Bounds on ground-state correlations in the spinless t–V model on the dimerized chain at n = 1/3

Spinless fermions move on an infinite one-dimensional lattice with sites A and B in each cell. Each cell's bonds, with the far end's cell offset in brackets, are of two types:
  α (strong): A–B, with t = 1, V = 0.5
  β (weak): B–A(1), with t = 0.7, V = 0.35
Each site has two bonds.

  H = Σ_bonds [−t T_ij + V n_i n_j],

with T_ij = c†_i c_j + h.c. and n_i = c†_i c_i. There are n = 1/3 fermions per site, or 2/3 per cell, and e is the ground-state energy per site. What can be proved about ⟨n(B0) n(A1)⟩ and ⟨T(A0,B0)⟩ and about other local means, in any ground state averaged over the translations and point symmetries of H? Sites are named by position, so B1 is site B of cell 1.

Bounds and proved ranges are rounded outwards (lower ends down, upper ends up), and a tiny safety margin can shift even round values. Percentages and ratios come from the printed numbers.

The state's expectation values (moments) have the given density, and obey four more kinds of constraint. Minimizing and maximizing a mean over all symmetric moments that do so is a semidefinite program, whose dual certifies the range.

Positivity: ⟨O†O⟩ ≥ 0 for every O on one bond, and for all linear combinations of the following. Operators are taken from windows: those of radius 0 to 15, counted in bonds, around the sites A0 B0 A1 B1 A2 B2 A3 B3 hold 8, 10, 12, 14, …, 36 and 38 sites. The largest supplies c_i. That of radius 6 supplies n_i; c†_i c_j; c_i c_j; ñ_i c_j; ñ_i c_l. Here a pair i, j is a bond; l is two bonds from i; ñ_i = n_i − ½. Adjoints are included. Positivity is also imposed for all O on the sites A0 B0 A1 B1 A2 B2. These involve 847 moments and give e ≥ −0.46082.

Energy: a ground state lies below every trial state. Uncorrelated sites, filled at random, have energy 17/360. A Hartree–Fock state with about equal densities on all sites gives e ≤ −0.45825. Matrix-product states of bond dimension 16 and 40 give e ≤ −0.45947 and −0.45952. So the moments' energy is held below −0.45952.

Stationarity: ⟨[H, O]⟩ = 0 for every number-conserving O. A search among O of low degree gave 19 independent equations with no new moments, raising the bound to −0.46081.

Stability: the state is a ground state of H − μN for some chemical potential μ, so ⟨O†[H − μN, O]⟩ ≥ 0. This is imposed for linear combinations of one-site operators from the window of radius 6. Since μ is unknown, they have to conserve N. For Hermitian O it is the sum rule ⟨[O, [H, O]]⟩ ≥ 0:
  O = n(B0) gives ⟨T(A0,B0)⟩ + 0.7⟨T(B0,A1)⟩ ≥ 0.

The table has the proved ranges as constraints are added, and then as some are weakened again.
constraints | ⟨n(B0) n(A1)⟩ | ⟨T(A0,B0)⟩ | seconds
single bonds and energy | 0.0000 to 0.1225 | 0.4523 to 0.6667 | <0.1
positivity and energy | 0.0275 to 0.0502 | 0.5714 to 0.6170 | 10
+ stationarity | 0.0358 to 0.0455 | 0.5918 to 0.5984 | 10
+ stability | 0.0358 to 0.0455 | 0.5918 to 0.5984 | 10
no energy ceiling | 0.0000 to 0.3334 | −0.0001 to 0.6295 | 7
no energy ceiling and no stability | 0.0000 to 0.3334 | −0.6203 to 0.6295 | 7
For ⟨n(B0) n(A1)⟩, stationarity narrows the range by 57%. With no ceiling it is 34 times as wide. For ⟨T(A0,B0)⟩, stationarity narrows the range by 86%. With no ceiling it is 95 times as wide, and there stability cuts 50% of the range.

With all constraints, the proved ranges are these, beside uncertified values.
mean | bonds apart | proved range | best trial state | mean field
⟨T(A0,B0)⟩ | 1 | 0.5918 to 0.5984 | 0.5968 | 0.5991
⟨T(B0,A1)⟩ | 1 | 0.4893 to 0.4976 | 0.4936 | 0.4938
⟨T(A0,A1)⟩ | 2 | 0.2686 to 0.2771 | 0.2739 | 0.2757
⟨T(B0,A2)⟩ | 3 | −0.050 to −0.034 | −0.043 | −0.044
⟨T(A0,B1)⟩ | 3 | 0.046 to 0.058 | 0.053 | 0.054
⟨T(A0,A2)⟩ | 4 | −0.143 to −0.125 | −0.136 | −0.138
⟨n(B0) n(A1)⟩ | 1 | 0.0358 to 0.0455 | 0.0424 | 0.0502
⟨n(A0) n(B0)⟩ | 1 | 0.0142 to 0.0185 | 0.0170 | 0.0214
⟨n(A0) n(A1)⟩ | 2 | 0.086 to 0.099 | 0.094 | 0.092
⟨n(A0) n(B1)⟩ | 3 | 0.107 to 0.121 | 0.114 | 0.110
⟨n(B0) n(A2)⟩ | 3 | 0.105 to 0.125 | 0.114 | 0.111
⟨n(A0) n(A2)⟩ | 4 | 0.088 to 0.120 | 0.105 | 0.106

The ranges prove, for instance, ⟨T(A0,B0)⟩ > ⟨T(B0,A1)⟩ and ⟨n(B0) n(A1)⟩ > ⟨n(A0) n(B0)⟩. They exclude the mean-field value of ⟨T(A0,B0)⟩, ⟨n(B0) n(A1)⟩ and ⟨n(A0) n(B0)⟩. The energy itself is known to 0.25% of the 0.50674 gained over the uncorrelated sites: −0.46081 ≤ e ≤ −0.45952.